Building the Kantorovich potential of six electrons on 12 sites of a honeycomb lattice

A finite lattice model has six electrons, at most one per site. Along two unit vectors at 60°, the sites are A (0,0), B (1,0), C (1,1), D (2,1), E (4,1), F (2,2), G (3,2), H (1,3), J (3,3), K (4,3), L (1,4), M (2,4):

  A B
     C D   E
        F G
       H   J K
        L M

The softened Coulomb pair energy 180/(r + 2) is rounded to w = 60, 48, 45, 39, 36, 33, 32, 30, 28, 27, 25, 25, 22 at squared distances r² = 1, 3, 4, 7, 9, 12, 13, 16, 19, 21, 27, 28, 37. The mean occupations are ρ = A 0.8, B 0.4, C 0.6, D 0.4, E 0.4, F 0.4, G 0.2, H 0.8, J 0.2, K 0.2, L 0.8, M 0.8. A plan is a mixture of configurations (lists of occupied sites) with these means, and V is the least mean repulsion of any plan. No quantum state with these occupations has less.

The pair energies are
   B  C  D  E  F  G  H  J  K  L  M
A 60 48 39 27 33 28 32 25 22 27 25
B    60 48 32 39 33 36 28 25 30 27
C       60 36 48 39 45 33 28 36 32
D          45 60 48 48 39 33 39 36
E             48 60 39 48 45 36 39
F                60 60 48 39 48 45
G                   48 60 48 45 48
H                      45 36 60 48
J                         60 48 60
K                            39 48
L                               60

Given any potential u on the sites, call a configuration's repulsion minus its sum of u its net energy. If c is the lowest of the 924 net energies, averaging gives V ≥ c + Σ u_i ρ_i. Start from the potential of ρ less the one unit of charge nearest the site (its own first), rounded: u = A 163, B 187, C 206, D 215, E 184, F 230, G 213, H 226, J 203, K 170, L 215, M 204. The lowest is ACEFLM, with c = 588 − 163 − 206 − 184 − 230 − 215 − 204 = −614, so V ≥ −614 + 1213.6 = 599.6.

If every lowest configuration has at most k electrons in a set S, but ρ(S) > k, raising u on S by δ gains δ(ρ(S) − k), until a fuller configuration ties. Each step scans many sets for an S with a large gain. It lists the configurations that are lowest, then one that ties with them soonest and its present net energy.
1. S = ABDHM has ρ = 3.2 but gets 2 from ACEFLM. BDEHLM has 4 there, at 623 − 187 − 215 − 184 − 226 − 215 − 204 = −608, so δ = 6/2 = 3. Now u = (166, 190, 206, 218, 184, 230, 213, 229, 203, 170, 215, 207), c = −620, V ≥ 603.2.
2. S = AHJ has ρ = 1.8 but gets 1 from ACEFLM, BDEHLM. ABDGHM has 2 there, at 604 − 166 − 190 − 218 − 213 − 229 − 207 = −619, so δ = 1. Now u = (167, 190, 206, 218, 184, 230, 213, 230, 204, 170, 215, 207), c = −621, V ≥ 604.
3. S = ABCHLM has ρ = 4.2 but gets at most 4 from ABDGHM, ACEFLM, ACEHJL, ACFHKM, ADEHJL, ADEHLM, ADGHKL, BDEHLM. ACEHLM has 5 there, at 590 − 167 − 206 − 184 − 230 − 215 − 207 = −619, so δ = 2. Now u = (169, 192, 208, 218, 184, 230, 213, 232, 204, 170, 217, 209), c = −629, V ≥ 604.4.
4. S = FGHJLM has ρ = 3.2 but gets 3 from ABDGHM, ACEFLM, ACEHJL, ACEHLM, ACFHKM, ADEHLM, BDEHLM. ACGHLM has 4 there, at 621 − 169 − 208 − 213 − 232 − 217 − 209 = −627, so δ = 2. Now u = (169, 192, 208, 218, 184, 232, 215, 234, 206, 170, 219, 211), c = −635, V ≥ 604.8.
5. S = ABKL has ρ = 2.2 but gets 2 from ABDGHM, ACEFLM, ACEHJL, ACEHLM, ACFHKM, ACGHLM, ADEHLM, ADGHLM, BDEHLM, BDGHLM. ABDHJL has 3 there, at 604 − 169 − 192 − 218 − 234 − 206 − 219 = −634, so δ = 1. Now u = (170, 193, 208, 218, 184, 232, 215, 234, 206, 171, 220, 211), c = −637, V ≥ 605.

The lowest configurations can now be mixed into ρ, and such a plan attains the bound:
probability | configuration | repulsion | sum of u
0.2 | ABDHJL | 604 | 1241
0.2 | ACEFLM | 588 | 1225
0.2 | ACEHLM | 590 | 1227
0.2 | ACFHKM | 589 | 1226
0.2 | BDGHLM | 654 | 1291
Hence V = 0.2·604 + 0.2·588 + 0.2·590 + 0.2·589 + 0.2·654 = 605, which is 69.4 below the mean field, Σ_{i<j} w_ij ρ_i ρ_j = 674.4. Relative to that 69.4, the gap was 7.8% initially, 2.6% after step 1, 0.86% after step 3 and 0.29% after step 4.

Other starting points would have given:
trial potential | u, rounded | lowest | V ≥ | gap
zero | 0, 0, 0, 0, 0, 0, 0, 0, 0, 0, 0, 0 | ABEHKM | 541 | 92%
the Hartree potential Σ_{j≠i} w_ij ρ_j | 175, 223, 230, 251, 215, 266, 261, 238, 251, 211, 227, 216 | BDFGJL, BDFJKL | 543.4 | 89%
the Fermi–Amaldi potential, 5/6 of Σ_{j≠i} w_ij ρ_j | 146, 186, 192, 209, 179, 222, 217, 198, 210, 176, 189, 180 | BDFJKL | 555.6 | 71%